The magnetization curve of a spin-1 Heisenberg strip with two sites and five squares per cell

Each cell n ∈ ℤ has spins aₙ and bₙ of length 1 (ħ = 1), and

H = H₀ − h Sᶻ_total, with H₀ = Σₙ [aₙ·bₙ + aₙ·aₙ₊₁ + bₙ·bₙ₊₁ + bₙ·aₙ₊₂].

Bound M, the ground state's Sᶻ per cell, for h ≥ 0.

Bounds on energies, M and h are rounded outwards (lower ones down, upper ones up). Widths come from the printed bounds.

Let e(h) be the ground-state energy per cell. At h = 5.25, the translates of

K = 0.5 a₁·b₁ + 0.5 a₂·b₂ + 0.25 a₁·a₂ + 0.75 a₂·a₃ + b₁·b₂ + b₁·a₃ − aᶻ₁ − 2 aᶻ₂ − 2.25 aᶻ₃ − 3.5 bᶻ₁ − 1.75 bᶻ₂

add up to H. The lowest sectors of K begin at −7.381 for total Sᶻ = 1 (45 states), −7.934 for 2 (30), −8.0991 for 3 (15) and −7.675 for 4 (5). So e(5.25) ≥ −8.100.

Below, L ≤ e comes in the same way from clusters of up to six spins, with the best added operator that cancels between translates. These are separate certificates, which are not printed, and L(5.25) = −7.889 improves on the bound from K. A matrix-product state with ⟨H₀⟩ ≤ ε and magnetization m (both rounded safely) gives e ≤ U = ε − hm, rounded up. Reversing all spins shows that M ≥ 0 for h > 0. A ground state at h is a trial state at h′, so (h′ − h)M ≤ U(h) − L(h′), and the best h′ on each side gives the last column. A cluster certificate proves M = 2 for h > 8.001.

h | ε | m | U | L | proved M
0 | −4.7581 | 0 | −4.7581 | −5.00001 | within ±0.27
0.75 | −4.7069 | 0.1242 | −4.8 | −5.025 | 0 to 0.43
1.5 | −4.5228 | 0.2869 | −4.9531 | −5.156 | 0 to 0.62
2.25 | −4.1969 | 0.4604 | −5.2328 | −5.442 | 0.13 to 0.79
3 | −3.7251 | 0.6401 | −5.6454 | −5.878 | 0.32 to 0.99
3.75 | −3.1052 | 0.8237 | −6.194 | −6.407 | 0.50 to 1.13
4.5 | −2.3353 | 1.0103 | −6.8816 | −7.116 | 0.66 to 1.33
5.25 | −1.4128 | 1.1995 | −7.7101 | −7.889 | 0.86 to 1.48
6 | −0.3328 | 1.3914 | −8.6812 | −8.875 | 1.05 to 1.65
6.75 | 0.9161 | 1.5873 | −9.7981 | −9.917 | 1.27 to 1.81
7.5 | 2.3618 | 1.7901 | −11.0639 | −11.167 | 1.52 to 1.92
8.25 | 4 | 2 | −12.5 | −12.5 | 2

The trial magnetization rises at every step of this grid until it saturates.

At h = 3.75, the rows 2.25 and 5.25 give (−5.442 + 6.194)/1.5 ≤ M ≤ (−6.194 + 7.889)/1.5. That interval depends on the cluster (a run of sites in the order a₁, b₁, a₂, …) as follows. The row a₁…a₃ beats the −8.100 of K on the same cluster, because K has only simple weights and no other added operator.

best of up to three clusters of each length, by the sum of both L | L(2.25) | L(5.25) | M(3.75) | width, as a part of saturation | time
b₁…a₃ | −6.12501 | −8.25001 | 0.04 to 1.38 | 67% | 0.1 s
a₁…a₃ | −5.722 | −8.048 | 0.31 to 1.24 | 47% | 0.4 s
first table (up to 6 spins) | −5.442 | −7.889 | 0.50 to 1.13 | 32% | 2 s

The rounded table can't prove an exactly flat plateau, but it limits how wide one can be. A state of magnetization M has ⟨H₀⟩ ≥ L + hM for every row of the first table. To be a ground state it must lie at or below every trial energy, which is possible only between the fields listed here for chosen values of M.

M | ⟨H₀⟩ ≥ | lowest h | highest h
0 | −5.00001 | 0 | (−4.5228 + 5.00001)/0.2869 ≤ 1.67
1 | −2.616 | (−2.616 + 3.7251)/(1 − 0.6401) ≥ 3.08 | (−0.3328 + 2.616)/(1.3914 − 1) ≤ 5.84